A ground-state mean from energy bounds: the transverse-field Ising model on a tree of five sites

Each site has a spin ½ with Pauli matrices X, Y, Z, and a string is a product of these. Enclose ⟨O⟩ in any ground state, for
  (a) H = −Z₁Z₂ − Z₂Z₃ − 2Z₂Z₄ − 2Z₄Z₅ − X₁ − 2X₂ − 2X₃ − X₄ − X₅
    O = X₁ + X₂ + X₃ + X₄ + X₅
  (b) H = −3Z₁Z₂ − 3Z₂Z₃ − Z₂Z₄ − Z₄Z₅ − 5X₁ − 5X₂ − 5X₃ − 3X₄ − X₅
    O = X₁ + X₂ + X₃ + X₄ + X₅

Bounds are rounded outwards (lower ones down, upper ones up). Percentages come from the rounded numbers as printed.

(a) For an upper bound, start from the state with X₁ = X₂ = X₃ = X₄ = X₅ = 1. With c = cos θ and s = sin θ, U = exp(iθG/2) has U†PU = cP + i·sPG if P anticommutes with G. Apply U in turn for
  G = Y₄Z₅, c₁ = 21/29, s₁ = 20/29
  G = Y₂Z₄, c₂ = 4/5, s₂ = 3/5
  G = Y₁Z₂, c₃ = 12/13, s₃ = 5/13
  G = Z₂Y₃, c₄ = 24/25, s₄ = 7/25
Only products of the fixed strings have nonzero means in the starting state, so ⟨Z₁Z₂⟩ = s₃ = 5/13, ⟨Z₂Z₃⟩ = s₄ = 7/25, ⟨Z₂Z₄⟩ = s₂ = 3/5, ⟨Z₄Z₅⟩ = s₁ = 20/29, ⟨X₁⟩ = c₃ = 12/13, ⟨X₂⟩ = c₂c₃c₄ = 1152/1625, ⟨X₃⟩ = c₄ = 24/25, ⟨X₄⟩ = c₁c₂ = 84/145, ⟨X₅⟩ = c₁ = 21/29. This gives ⟨H⟩ = −5/13 − 7/25 − 2·(3/5) − 2·(20/29) − 12/13 − 2·(1152/1625) − 2·(24/25) − 84/145 − 21/29 ≤ −8.8082.

If K = H + λO has ⟨K⟩ ≥ L in every state, then in a ground state λ⟨O⟩ is at least L minus the trial energy.

For λ = 1/2, K = −Z₁Z₂ − Z₂Z₃ − 2Z₂Z₄ − 2Z₄Z₅ − (1/2)X₁ − (3/2)X₂ − (3/2)X₃ − (1/2)X₄ − (1/2)X₅. On any set of mutually anticommuting strings P, Σ⟨P⟩² ≤ 1, because the operator Σ⟨P⟩P has the mean Σ⟨P⟩² and squares to that same number. These inequalities can be added with weights. The weighted sets
  3 × {Z₁Z₂, X₁}
  1 × {Z₁Z₂, X₂}
  6 × {Z₂Z₃, X₃}
  8 × {Z₂Z₄, X₂}
  4 × {Z₄Z₅, X₄}
  4 × {Z₄Z₅, X₅}
add up to 4⟨Z₁Z₂⟩² + 6⟨Z₂Z₃⟩² + 8⟨Z₂Z₄⟩² + 8⟨Z₄Z₅⟩² + 3⟨X₁⟩² + 9⟨X₂⟩² + 6⟨X₃⟩² + 4⟨X₄⟩² + 4⟨X₅⟩² ≤ 26. By Cauchy–Schwarz, with each squared coupling divided by its coefficient in that sum,
  ⟨K⟩² ≤ 26·(1/4 + 1/6 + 4/8 + 4/8 + (1/4)/3 + (9/4)/9 + (9/4)/6 + (1/4)/4 + (1/4)/4) = 117/2,
so ⟨O⟩ ≥ (−√(117/2) + 8.8082)/(1/2) ≥ 2.319.

For λ = −3/2, K = −Z₁Z₂ − Z₂Z₃ − 2Z₂Z₄ − 2Z₄Z₅ − (5/2)X₁ − (7/2)X₂ − (7/2)X₃ − (5/2)X₄ − (5/2)X₅. The weighted sets
  3 × {Z₁Z₂, X₁}
  4 × {Z₂Z₃, X₃}
  4 × {Z₂Z₄, X₂}
  1 × {Z₂Z₄, X₄}
  2 × {Z₄Z₅, X₄}
  3 × {Z₄Z₅, X₅}
add up to 3⟨Z₁Z₂⟩² + 4⟨Z₂Z₃⟩² + 5⟨Z₂Z₄⟩² + 5⟨Z₄Z₅⟩² + 3⟨X₁⟩² + 4⟨X₂⟩² + 4⟨X₃⟩² + 3⟨X₄⟩² + 3⟨X₅⟩² ≤ 17. By Cauchy–Schwarz,
  ⟨K⟩² ≤ 17·(1/3 + 1/4 + 4/5 + 4/5 + (25/4)/3 + (49/4)/4 + (49/4)/4 + (25/4)/3 + (25/4)/3) = 29699/120,
so ⟨O⟩ ≤ (√(29699/120) − 8.8082)/(3/2) ≤ 4.616.

Hence 2.319 ≤ ⟨O⟩ ≤ 4.616, which is 23% of [−5, 5]. Numerically (uncertified) ⟨O⟩ ≈ 3.609.

(b) For an upper bound, take these blocks side by side (unnormalized, with Z = 1 on ↑):
  7|↑↑↑⟩ + 5|↑↑↓⟩ + 4|↑↓↑⟩ + 5|↑↓↓⟩ + 5|↓↑↑⟩ + 4|↓↑↓⟩ + 5|↓↓↑⟩ + 7|↓↓↓⟩ on sites 1, 2 and 3, with ⟨X₁⟩ = ⟨X₃⟩ = 22/23, ⟨X₂⟩ = 106/115, ⟨Z₂⟩ = 0, ⟨Z₁Z₂⟩ = ⟨Z₂Z₃⟩ = 33/115
  4|↑↑⟩ + 3|↑↓⟩ + 3|↓↑⟩ + 4|↓↓⟩ on sites 4 and 5, with ⟨X₄⟩ = ⟨X₅⟩ = 24/25, ⟨Z₄⟩ = 0, ⟨Z₄Z₅⟩ = 7/25
A term's mean is the product of its parts' means in the blocks. This gives ⟨H⟩ = −3·(33/115) − 3·(33/115) − 7/25 − 5·(22/23) − 5·(106/115) − 5·(22/23) − 3·(24/25) − 24/25 ≤ −20.0156.

For λ = 1, K = −3Z₁Z₂ − 3Z₂Z₃ − Z₂Z₄ − Z₄Z₅ − 4X₁ − 4X₂ − 4X₃ − 2X₄. The weighted sets
  4 × {Z₁Z₂, X₁}
  1 × {Z₁Z₂, X₂}
  1 × {Z₂Z₃, X₂}
  4 × {Z₂Z₃, X₃}
  2 × {Z₂Z₄, X₂}
  2 × {Z₄Z₅, X₄}
add up to 5⟨Z₁Z₂⟩² + 5⟨Z₂Z₃⟩² + 2⟨Z₂Z₄⟩² + 2⟨Z₄Z₅⟩² + 4⟨X₁⟩² + 4⟨X₂⟩² + 4⟨X₃⟩² + 2⟨X₄⟩² ≤ 14. By Cauchy–Schwarz,
  ⟨K⟩² ≤ 14·(9/5 + 9/5 + 1/2 + 1/2 + 16/4 + 16/4 + 16/4 + 4/2) = 1302/5,
so ⟨O⟩ ≥ (−√(1302/5) + 20.0156) ≥ 3.878.

For λ = −4, K = −3Z₁Z₂ − 3Z₂Z₃ − Z₂Z₄ − Z₄Z₅ − 9X₁ − 9X₂ − 9X₃ − 7X₄ − 5X₅. The weighted sets
  4 × {Z₁Z₂, X₁}
  2 × {Z₁Z₂, X₂}
  2 × {Z₂Z₃, X₂}
  4 × {Z₂Z₃, X₃}
  3 × {Z₂Z₄, X₄}
  2 × {Z₄Z₅, X₅}
add up to 6⟨Z₁Z₂⟩² + 6⟨Z₂Z₃⟩² + 3⟨Z₂Z₄⟩² + 2⟨Z₄Z₅⟩² + 4⟨X₁⟩² + 4⟨X₂⟩² + 4⟨X₃⟩² + 3⟨X₄⟩² + 2⟨X₅⟩² ≤ 17. By Cauchy–Schwarz,
  ⟨K⟩² ≤ 17·(9/6 + 9/6 + 1/3 + 1/2 + 81/4 + 81/4 + 81/4 + 49/3 + 25/2) = 19057/12,
so ⟨O⟩ ≤ (√(19057/12) − 20.0156)/4 ≤ 4.959.

Hence 3.878 ≤ ⟨O⟩ ≤ 4.959, which is 11% of [−5, 5]. Numerically ⟨O⟩ ≈ 4.738.